Bounds on the pair-binding energy of a seven-site cluster with nine bonds in the attractive Hubbard model

The seven sites have one orbital each, and the nine bonds are 1–2–…–7, 1–6, 2–7 and 3–5. The Hamiltonian is H = −t Σ hᵢⱼ + U Σ nᵢ↑nᵢ↓, where hᵢⱼ = Σσ (c†ᵢσ cⱼσ + h.c.) hops along a bond. Here t = 1 and U = −1, so energies are in units of t.

E(N) is the lowest energy of this finite lattice model with N electrons and any spin. We bound Δ = E(8) + E(6) − 2E(7).

Bounds are rounded outwards (lower ones down, upper ones up). Differences and percentages come from the printed numbers.

The one-electron levels are −2.6426, −1.4939, −0.6180, 0, 0.9102, 1.6180 and 2.2263, so seven free electrons leave an open shell, with one in the orbital at 0. Site by site, the frontier orbital is (0.71, 0, 0, 0, 0, 0, −0.71) at 0.

energy | N = 6 | N = 7 | N = 8 | second difference
free electrons | −9.5090 | −9.5090 | −9.5090 | 0.0000
least interaction energy | −3 | −3 | −4 | −1
best determinant found (upper bounds) | −10.955 | −11.201 | −11.951 | −0.504
Lanczos vector (upper bounds) | −11.033 | −11.283 | −12.031 | −0.498

The Lanczos vectors have spins 0, 1/2 and 0. To prove Δ < 0, a lower bound on E(7) must exceed the mean of its neighbours' upper bounds, −11.532. For each N we minimize ⟨H⟩ over moments for which ⟨A†B⟩ is a positive semidefinite matrix and ⟨A†(Σnᵢ − N)⟩ = 0, averaging over the four permutations of the sites that preserve H, and verify the dual solution in interval arithmetic. For N = 7 every multiplet has a member with total Sᶻ = ½, so that is fixed too. At odd N, operators that lead to an impossible sector are set to annihilate the state. Rung 0 draws A and B from 1, cᵢσ, nᵢ, nᵢ↑nᵢ↓, cᵢ↑cᵢ↓ and the spins Sᵢ, and each later rung adds a family, all together with adjoints, spin-rotated images and i ↔ j.

rung | added | most moments | seconds | E(6) ≥ | E(7) ≥ | E(8) ≥ | Δ ≥ | Δ ≤
0 | – | 133 | 0.1 | −12.510 | −12.510 | −13.510 | −3.454 | 1.956
1 | nᵢ↓cᵢ↑ on the 7 sites | 187 | 0.1 | −11.119 | −11.368 | −12.093 | −0.646 | −0.328
2 | c†ⱼ↓cᵢ↑cᵢ↓ on the 9 bonds | 390 | 0.2 | −11.101 | −11.342 | −12.079 | −0.614 | −0.380
3 | nᵢcⱼ↑ on the 9 bonds | 687 | 0.6 | −11.054 | −11.305 | −12.050 | −0.538 | −0.454
4 | c†ᵢσ cⱼσ′ and cᵢσ cⱼσ′ on the 9 bonds | 928 | 1.1 | −11.053 | −11.304 | −12.050 | −0.537 | −0.456
5 | c†ₖ↓cᵢ↑cᵢ↓ on the 10 pairs i, k two bonds apart | 1308 | 2.3 | −11.044 | −11.291 | −12.040 | −0.518 | −0.482
6 | nᵢcₖ↑ on the 10 pairs i, k two bonds apart | 1541 | 4.4 | −11.037 | −11.287 | −12.035 | −0.506 | −0.490
7 | Sᶻᵢcⱼ↑ + S⁻ᵢcⱼ↓ on the 9 bonds | 2110 | 14 | −11.036 | −11.286 | −12.033 | −0.503 | −0.492

Rung 1 is the first to prove Δ < 0, so no chemical potential makes N = 7 the ground state. Moving one electron between two separate copies that hold 7 each lowers their total energy by 0.492 to 0.503. The last brackets on the three energies are 0.003, 0.003 and 0.002 wide, which makes that on Δ 0.011 wide, or 2.2% of the trial states' |Δ|.

Rung 7 gives these bounds when it is told less about the sector. With only the mean number fixed, it admits an equal mixture of 6 and 8 electrons, so no list of operators could prove Δ < 0.

rung 7 with | E(6) ≥ | E(7) ≥ | E(8) ≥ | Δ ≥ | Δ ≤
no condition on Sᶻ | −11.036 | −11.355 | −12.033 | −0.503 | −0.354
only ⟨Σnᵢ⟩ = N | −11.036 | −11.536 | −12.033 | −0.503 | 0.008

These are some of the last rung's uncertified moments, with the symmetry-averaged trial states' in brackets.

moment | N = 6 | N = 7 | N = 8
⟨n₁⟩ | 0.468 (0.467) | 0.998 (0.998) | 1.529 (1.529)
⟨n₂⟩ | 1.283 (1.284) | 1.254 (1.255) | 1.225 (1.225)
⟨n₃⟩ | 0.916 (0.916) | 0.921 (0.921) | 0.926 (0.926)
⟨n₄⟩ | 0.666 (0.666) | 0.654 (0.653) | 0.641 (0.640)
Σ⟨nᵢ↑nᵢ↓⟩ | 1.630 (1.627) | 1.877 (1.873) | 2.619 (2.616)

Around other electron numbers, rung 7 gives:

N | E(N) ≥ | E(N) ≤ | Δ ≥ | trial Δ | Δ ≤
3 | −7.109 | −7.108 | – | – | –
4 | −8.941 | −8.940 | 0.941 | 0.945 | 0.947
5 | −9.830 | −9.827 | −0.323 | −0.319 | −0.313
6 | −11.036 | −11.033 | 0.950 | 0.956 | 0.962
7 | −11.286 | −11.283 | −0.503 | −0.498 | −0.492
8 | −12.033 | −12.031 | 1.236 | 1.241 | 1.245
9 | −11.540 | −11.538 | −0.421 | −0.418 | −0.414
10 | −11.464 | −11.463 | 0.970 | 0.973 | 0.975
11 | −10.416 | −10.415 | – | – | –